Forces and potentials from energy bounds for ¹Σ⁺, ³Σ⁺ and ³Π in NeBe¹²⁺ at R = 0.5 bohr

Two electrons move in the continuum around fixed nuclei: Ne and Be are a distance R apart, where R = 0.5. In atomic units Ĥ = h₁ + h₂ + 1/r₁₂, with h = −∇²/2 − 10/r_Ne − 4/r_Be. Energies omit the nuclear repulsion, 40/0.5 = 80. The point group is C∞v, of whose rotations about the z axis only multiples of 45° are used to sort the states. In each of the sectors ¹Σ⁺ (totally symmetric), ³Σ⁺ and ³Π (transforming like x), the levels are E₀ ≤ E₁ ≤ …, with each multiplet counted once. What does an enclosure of E₀ prove about the exact state?

Bounds are rounded outwards (lower ones and ρ down, upper ones up), and the factor 2λ + 2c − s is rounded up. Relative widths come from the printed numbers.

Certified lower bounds on the levels of h include −58.080 (1σ), −26.630 (2σ), −19.319 (1π), −17.446 (3σ), −12.906 (4σ), −11.103 (2π) and −9.292 (3π). Their sums bound the levels of Ĥ, as the repulsion is positive. Bazley's projection, 1/r₁₂ ≥ (Q r₁₂ Q)⁻¹ with Q spanned by the pairs of 44 orbitals, restores part of it:

sector | some low configurations without repulsion | Bazley's E₀ ≥ | Bazley's E₁ ≥
¹Σ⁺ | (1σ)² −116.160, 1σ 2σ −84.710, 1σ 3σ −75.526 | −110.564 | −82.242
³Σ⁺ | 1σ 2σ −84.710, 1σ 3σ −75.526, 1σ 4σ −70.986 | −82.551 | −73.484
³Π | 1σ 1π −77.399, 1σ 2π −69.183, 1σ 3π −67.372 | −75.097 | −67.752

A normalized ψ of K correlated Gaussians has λ = ⟨Ĥ⟩ and r = (Ĥ − λ)ψ. Even with half its kinetic energy, h is certified to stay above −113. So with T the electrons' kinetic energy and any s > 0, Ĥ + c ≥ (T + s)/2 for c = 226 + s/2. Given ρ ≤ E₁ and μ ≥ ⟨r|(Ĥ + c)⁻¹|r⟩, the weighted Temple inequality bounds λ − E₀ by ε = μ(ρ + c)/(ρ − λ). Where Bazley's bound on E₀ is closer, ε is the distance to that. The part χ of ψ orthogonal to the exact state lies above ρ and has ⟨χ|Ĥ − E₀|χ⟩ ≤ ε, so ‖χ‖² ≤ b = ε/(ρ − λ) and ⟨χ|T|χ⟩ ≤ τ = 2ε + (2λ + 2c − s)b. By hydrogen's inequality ⟨χ|1/r|χ⟩ ≤ ‖χ‖‖∇χ‖, its 1/r₁₂ is at most √(bτ), and its Σ1/r over both electrons twice that. For an operator A ≥ 0, √⟨A⟩ obeys the triangle inequality, so the exact mean lies between the two values (√⟨ψ|A|ψ⟩ ± √⟨χ|A|χ⟩)², once the larger is divided by 1 − b. Each step is rounded outwards, with μ covering the rounding of λ, and each ± has one more unit in its last digit for the rounding of the root before it.

¹Σ⁺ has ρ = −82.25, s = 50 and c = 251. Some smaller bases give:

K | λ | μ | ε | b | τ | √(T in ψ) ± √τ | exact T
16 | −110.069 | 0.0292 | 0.178 | 0.00640 | 1.84 | 9.66 ± 1.37 | [68, 123]
32 | −110.0802 | 0.00239 | 0.0145 | 0.000522 | 0.151 | 9.663 ± 0.390 | [85, 102]
64 | −110.081073 | 0.000150 | 0.000910 | 3.27×10⁻⁵ | 0.00941 | 9.6625 ± 0.0972 | [91.4, 95.3]

At K = 128 (7.0 s), λ = −110.0811225 and μ = 1.01×10⁻⁵. Rounding up, ε = 0.0000613, b = 0.0000613/27.8311225 = 2.21×10⁻⁶, τ = 2·0.0000613 + 231.84·2.21×10⁻⁶ = 0.000635 and √(bτ) = 3.75×10⁻⁵.

A | mean in ψ | its root ± √(bound in χ) | exact mean | relative width
T | 93.36321 | 9.6625 ± 0.0253 | [92.87, 93.86] | 1.1%
1/r₁₂ | 5.906203 | 2.43027 ± 0.00614 | [5.876, 5.937] | 1.0%
Σ1/r_Ne | 19.295004 | 4.39261 ± 0.00868 | [19.21, 19.38] | 0.88%
Σ1/r_Be | 4.100124 | 2.02488 ± 0.00868 | [4.065, 4.136] | 1.7%

³Σ⁺ has ρ = −73.49, s = 50 and c = 251. Some smaller bases give:

K | λ | μ | ε | b | τ | √(T in ψ) ± √τ | exact T
32 | −82.498 | 0.0169 | 0.053 | 0.00589 | 1.80 | 8.17 ± 1.36 | [46, 92]
64 | −82.5046 | 0.00140 | 0.0276 | 0.00307 | 0.937 | 8.173 ± 0.969 | [51, 84]
128 | −82.50513 | 9.62×10⁻⁵ | 0.00190 | 0.000211 | 0.0644 | 8.173 ± 0.255 | [62.6, 71.1]

At K = 256 (24 s), λ = −82.505164 and μ = 2.00×10⁻⁵. Rounding up, ε = 0.000394, b = 0.000394/9.015164 = 4.38×10⁻⁵, τ = 2·0.000394 + 286.99·4.38×10⁻⁵ = 0.0134 and √(bτ) = 0.000767.

A | mean in ψ | its root ± √(bound in χ) | exact mean | relative width
T | 66.8003 | 8.173 ± 0.117 | [64.8, 68.8] | 6.0%
1/r₁₂ | 2.14434 | 1.4644 ± 0.0278 | [2.06, 2.23] | 7.9%
Σ1/r_Ne | 12.46424 | 3.5305 ± 0.0393 | [12.18, 12.75] | 4.6%
Σ1/r_Be | 6.70184 | 2.5888 ± 0.0393 | [6.49, 6.91] | 6.3%

³Π has ρ = −67.76, s = 50 and c = 251 (its Gaussians also reach ³Φ, which Bazley's bound puts above −63.260). Some smaller bases give:

K | λ | μ | ε | b | τ | √(T in ψ) ± √τ | exact T
32 | −75.056 | 0.00508 | 0.041 | 0.00562 | 1.78 | 7.91 ± 1.35 | [43, 87]
64 | −75.0582 | 0.000897 | 0.0226 | 0.00310 | 0.982 | 7.907 ± 0.992 | [47, 80]
128 | −75.05846 | 0.000202 | 0.00508 | 0.000697 | 0.221 | 7.907 ± 0.472 | [55, 71]

At K = 256 (34 s), λ = −75.05853 and μ = 4.85×10⁻⁵. Rounding up, ε = 0.00122, b = 0.00122/7.29853 = 0.000168, τ = 2·0.00122 + 301.89·0.000168 = 0.0532 and √(bτ) = 0.00299.

A | mean in ψ | its root ± √(bound in χ) | exact mean | relative width
T | 62.5282 | 7.907 ± 0.232 | [58.9, 66.3] | 12%
1/r₁₂ | 2.27179 | 1.5072 ± 0.0548 | [2.10, 2.45] | 15%
Σ1/r_Ne | 12.44309 | 3.5275 ± 0.0775 | [11.9, 13.0] | 8.8%
Σ1/r_Be | 3.85691 | 1.9639 ± 0.0775 | [3.55, 4.17] | 16%

The total energy E is E₀ ∈ [λ − ε, λ] plus the centres' own 80. The virial theorem gives the force on a uniform stretch, −R dE/dR = E + ⟨T⟩:

state | E | E + ⟨T⟩ | dE/dR | the frame tends to
¹Σ⁺ | [−30.0812, −30.0811] | [62.7888, 63.7789] | [−127.6, −125.5] | expand
³Σ⁺ | [−2.5056, −2.5051] | [62.2944, 66.2949] | [−132.6, −124.5] | expand
³Π | [4.9402, 4.9415] | [63.8402, 71.2415] | [−143, −127] | expand

The exact means are ordered (with overlapping ones in braces) as follows.
T: {³Π, ³Σ⁺} < ¹Σ⁺
1/r₁₂: {³Σ⁺, ³Π} < ¹Σ⁺
Σ1/r_Ne: {³Π, ³Σ⁺} < ¹Σ⁺
Σ1/r_Be: {³Π, ¹Σ⁺} < ³Σ⁺